Whole electrons as constraints: BCl⁺ as its bond stretches, (7e, 7o)

The bond length is set to r = 1.6, 3.2, 4 and 5.1 Å. At each point H is the Coulomb Hamiltonian of 7 electrons in the 7 active orbitals of a ²B₁ CASSCF/cc-pVDZ solution, with 7 inner orbitals (5 a₁, 1 b₁, 1 b₂) kept full. The orbitals are instead those of ²A₁ at 1.6 Å. This finite model is defined by its integrals in double precision, and its lower bounds say nothing about the continuum.

The active orbitals are rotated to diagonalize their Löwdin population on one side of the bond, A (B), assigned to A if that exceeds ½, and made natural within each side. At 5.1 Å, A has orbitals 1, 2, 3 and 4 of these (C2v labels):
1 (a₁): B 2sσ
2 (b₁): B 2pπ
3 (a₁): B 2pσ
4 (b₂): B 2pπ
5 (b₂): Cl 3pπ
6 (a₁): σ on Cl; Cl 3s 54%, Cl 3p 46%
7 (b₁): Cl 3pπ

E(r) is H's lowest doublet eigenvalue, in millihartree (mEh) from −483.878 hartree, and the stretching energy is E(5.1 Å) − E(1.6 Å). Do the density-matrix lower bounds share out fractions of an electron, and what does it buy to forbid that?

Energy bounds are rounded outwards (lower ones down, upper ones up). The gaps and percentages that follow come from the printed numbers, and are rounded up where marked ≤.

⟨H⟩ is linear in the one- and two-electron density matrices (the moments), so its minimum under conditions that every state obeys is a lower bound, here certified in interval arithmetic. The minimizing moments are called the optimum. With annihilators a, occupations n = a†a and their total N, ⟨B†B⟩ ≥ 0 for any linear combination B of monomials aa (D), a†a† (Q) or a†a (G). For aaa (T1) or a†aa (T2), the three-electron terms cancel in ⟨B†B + BB†⟩ ≥ 0. With S_z = S = 1/2, the sum rules are ⟨X(N↑ − 4)⟩ = ⟨X(N↓ − 3)⟩ = ⟨XS₊⟩ = 0 for X = 1 or a†a.

A count K, meaning a sum of occupations with integer coefficients, has integer eigenvalues, so ⟨(K − j)(K − j − 1)⟩ ≥ 0 for every whole j. This cut is linear in the moments. It says that if ⟨K⟩ has the fractional part f, then K's variance is at least f(1 − f), where G only asks for 0.

Full CI gives a numerically exact trial state Ψ, and a stretching energy of 117.106 mEh. Each lower bound below is followed by its gap to the trial energy, as a share of that. N_A counts the active electrons on A, and is listed by its mean and variance (rounded and uncertified). A ! marks a variance that no state could have.
r | E ≤ | N_A in Ψ | E ≥ by DQG | its N_A | E ≥ by DQG+T1+T2 | its N_A
1.6 Å | 0.377 | 2.806, 0.763 | −6.06 (5.5%) | 2.814, 0.744 | 0.173 (0.17%) | 2.806, 0.760
3.2 Å | 110.071 | 2.045, 0.043 | 106.07 (3.4%) | 2.089, 0.045 ! | 110.059 (0.010%) | 2.045, 0.043
4 Å | 114.836 | 2.006, 0.006 | 109.97 (4.2%) | 2.060, 0.011 ! | 114.834 (≤ 0.0018%) | 2.006, 0.006
5.1 Å | 117.483 | 2.000, 0.000 | 111.17 (5.4%) | 2.090, 0.009 ! | 117.482 (≤ 0.00086%) | 2.000, 0.000
So at 5.1 Å, DQG shares the charge between the sides as no state or mixture of states could.

At 5.1 Å, Ψ has the leading weights |2000221⟩ 0.916, |0200221⟩ 0.028, |0002221⟩ 0.028, |0020221⟩ 0.028 (digits are occupations), and the mean occupations 1.83, 0.06, 0.06, 0.06, 2.00, 2.00, 1.00. The DQG optimum has 1.81, 0.09, 0.09, 0.10, 1.74, 2.00, 1.17. A search over coefficients 0 and ±1 now adds, one at a time, cuts that are violated by over 0.001 (n with no arrow counts both spins). Each line describes the optimum under the cuts above it, only the first few are shown, and a sum marked ≈ was taken before rounding.

From DQG, where E ≥ 111.17:
K = N_A = n₁ + n₂ + n₃ + n₄ has the mean 1.806 + 0.092 + 0.094 + 0.097 ≈ 2.090 and, from its terms' variances and covariances, the variance 0.339 + 0.152 + 0.154 + 0.156 + 2(−0.129 − 0.133 − 0.131 + 0.000 − 0.005 + 0.001) ≈ 0.009, below 0.090×0.910 = 0.082 (in Ψ, 2.000 and 0.000). Imposing ⟨(K − 2)(K − 3)⟩ ≥ 0 gives E ≥ 117.482, with 99.98% of the gap closed.

At 3.2 Å, the orbitals are 1 [B 2sσ, a₁], 2 [B 2pσ, a₁], 3 [B 2pπ, b₂], 4 [B 2pπ, b₁], 5 [Cl 3pπ, b₂], 6 [Cl 3pσ, a₁] and 7 [Cl 3pπ, b₁], with the first 4 on A. Ψ has the leading weights |2000221⟩ 0.876, |2100211⟩ 0.039, |0002221⟩ 0.027, |0020221⟩ 0.027, and the mean occupations 1.83, 0.09, 0.06, 0.06, 2.00, 1.96, 1.00. The DQG optimum has 1.83, 0.11, 0.08, 0.07, 1.89, 1.94, 1.08.

From DQG, where E ≥ 106.07:
K = N_A = n₁ + n₂ + n₃ + n₄ has the mean 1.826 + 0.111 + 0.077 + 0.075 ≈ 2.089 and, from its terms' variances and covariances, the variance 0.317 + 0.159 + 0.138 + 0.137 + 2(−0.105 − 0.122 − 0.123 − 0.002 − 0.001 − 0.001) ≈ 0.045, below 0.089×0.911 = 0.081 (in Ψ, 2.045 and 0.043). Imposing ⟨(K − 2)(K − 3)⟩ ≥ 0 gives E ≥ 109.877, with 95% of the gap closed.

The lower bounds after a few rounds of such cuts, with the share of each gap that the cut for N_A alone closes, and that all of them close (– if the search found none violated by over 0.001, or there was no gap):
r | DQG and cuts | N_A alone | all cuts | DQG+T1+T2 and cuts | N_A alone | all cuts
1.6 Å | −6.06 (5.5%) | – | – | 0.173 (0.17%) | – | –
3.2 Å | 109.877 (0.17%) | 95% (E ≥ 109.877) | 95% | 110.059 (0.010%) | – | –
4 Å | 114.825 (0.0094%) | 99.8% (E ≥ 114.825) | 99.8% | 114.834 (≤ 0.0018%) | – | –
5.1 Å | 117.482 (≤ 0.00086%) | 99.98% (E ≥ 117.482) | 99.98% | 117.482 (≤ 0.00086%) | – | –

In this orbital space the stretching energy is at least 111.17 − 0.377 = 110.793 mEh by DQG, and at least 117.482 − 0.377 = 117.105 by DQG+T1+T2.